Bounds on the magnetization curve of the spin-1/2 Heisenberg antiferromagnet on the stacked J₁–J₂ square lattice, J = (1, 1, 1)

Spins 1/2 sit on the infinite stacked J₁–J₂ square lattice (identical layers directly above each other). Its 3D cell has one site (A), and A(1,0,0) is A shifted by (1,0,0) cells. Each cell's five bonds form three symmetry classes:
class 1, J₁ = 1: A–A(1,0,0), A–A(0,1,0) (in a layer, making sheets)
class 2, J₂ = 1: A–A(1,1,0), A–A(1,−1,0) (in a layer, making sheets)
class 3, J₃ = 1: A–A(0,0,1) (between layers, making chains)
H = Σ J Sᵢ·Sⱼ − h Σ Sᶻᵢ counts each bond once, with ħ = 1. Bound the ground-state energy per site e at every h ≥ 0, and the field h* at which all spins become polarized.

Decimal bounds and ranges are rounded outwards (lower ends down, upper ends up). Gaps come from the rounded bounds.

Let c₁, c₂, c₃ be the mean of ⟨S·S⟩ over each class, and m that of ⟨Sᶻ⟩. Then e = 2c₁ + 2c₂ + c₃ − hm. A piece with total spin T has Tᶻ ≤ T, so any rising line under its levels, plotted against T, is an operator inequality in Tᶻ. Averaged over the piece's symmetry copies, it holds for these means in any state. S₁, S₂, … are a piece's spins as listed, and a sum of spins shares its letter with its quantum number.

The bond A–A(1,0,0) has levels −3/4, 1/4 at T = 0, 1, so c₁ ≥ max[−3/4, 2m − 3/4].
The bond A–A(1,1,0) likewise gives c₂ ≥ max[−3/4, 2m − 3/4].
The bond A–A(0,0,1) likewise gives c₃ ≥ max[−3/4, 2m − 3/4].
(a) On the square pyramid {A, A(1,0,0), A(−1,0,0), A(0,1,0), A(0,−1,0)}, K = S₂+S₃, L = S₄+S₅ and T = S₁+K+L give S₁·K + S₁·L + K·L = (1/2)T(T+1) − (1/2)L(L+1) − (1/2)K(K+1) − 3/8. Its lowest level for each T is −2, −1/2, 2 at T = 1/2, 3/2, 5/2, and Tᶻ averages to 5m. So
  4c₁ + 4c₂ ≥ max[−2, (15/2)m − 11/4, (25/2)m − 17/4].
(b) On the 5-site piece {A, A(0,0,1), A(0,0,−1), A(1,0,0), A(1,1,0)}, K = S₄+S₅, L = S₂+S₃+K and T = S₁+L give 2S₁·L + S₄·S₅ = T(T+1) − L(L+1) + (1/2)K(K+1) − 3/2. Its lowest level for each T is −11/4, −11/4, 9/4 at T = 1/2, 3/2, 5/2, and Tᶻ averages to 5m. So
  3c₁ + 2c₂ + 4c₃ ≥ max[−11/4, 25m − 41/4].

Minimizing e under these, with c₁ ≤ 1/4, c₂ ≤ 1/4, c₃ ≤ 1/4 and |m| ≤ 1/2, gives a broken line:
h | optimal c₁, c₂, c₃ | optimal m | e ≥
0 to 1/2 | 1/4, −3/4, −1/2 | 0 | −3/2
1/2 to 91/32 | 1/20, −11/20, −9/20 | 1/10 | −29/20 − (1/10)h
91/32 to 23/4 | 17/372, −179/372, −179/372 | 25/186 | −503/372 − (25/186)h
23/4 to 33/4 | 1/40, −3/20, −3/20 | 3/10 | −2/5 − (3/10)h
above 33/4 | 1/4, 1/4, 1/4 | 1/2 | 5/4 − (1/2)h
As e is concave in h, and its slope is at least −1/2, only the corners need proof, each by a positive combination of the inequalities:
  h = 0: e = (1/4)c₂ + (5/4)(c₁ + c₂) + (1/4)(3c₁ + 2c₂ + 4c₃) ≥ −3/16 − 5/8 − 11/16 = −3/2
  h = 1/2: e = (1/4)(c₂ − 2m) + (5/4)(c₁ + c₂) + (1/4)(3c₁ + 2c₂ + 4c₃) ≥ −3/16 − 5/8 − 11/16 = −3/2
  h = 91/32: e = (1/4)(c₂ − 2m) + (5/32)(8c₁ + 8c₂ − 15m) + (1/4)(3c₁ + 2c₂ + 4c₃) ≥ −3/16 − 55/64 − 11/16 = −111/64
  h = 23/4: e = (c₃ − 2m) + (1/4)(8c₁ + 8c₂ − 15m) ≥ −3/4 − 11/8 = −17/8
  h = 33/4: e = (c₃ − 2m) + (1/4)(8c₁ + 8c₂ − 25m) ≥ −3/4 − 17/8 = −23/8

Trial states give upper bounds. In the cone state the spins have an azimuth advancing by 0°, 180° and 180° per cell along the axes, and one polar angle θ. So e ≤ −(3/4) sin²θ + (5/4) cos²θ − (1/2)h cos θ, which is least at cos θ = (1/8)h, up to 1.
State 1 has all spins up: c₁ = 1/4, c₂ = 1/4, c₃ = 1/4 and m = 1/2, so e ≤ 5/4 − (1/2)h.

The pieces are added one at a time below. Gaps are relative to 0.750, the size of the trial energy at h = 0. The last column is what the inequalities allow once e is at most the trial energy, before that is rounded.
h | e ≥ from bonds | with (a) | with (b) | e ≤ | gap | m over its saturated value
0 | −3.750 | −1.750 | −1.500 | −0.750 (cone) | 100% | ≤ 0.48
2 | −3.750 | −1.750 | −1.650 | −0.875 (cone) | 103% | ≤ 0.64
4 | −3.750 | −1.950 | −1.890 | −1.250 (cone) | 85% | ≤ 0.77
6 | −3.750 | −2.200 | −2.200 | −1.875 (cone) | 43% | 0.13 to 0.89
8 | −3.750 | −2.800 | −2.800 | −2.750 (state 1) | 6.7% | 0.55 to 1.00

Above h = 33/4 the lower bound equals the polarized state's energy, so h* ≤ 33/4. The cone is lower than that state up to h = 8. So 8.000 ≤ h* ≤ 8.250.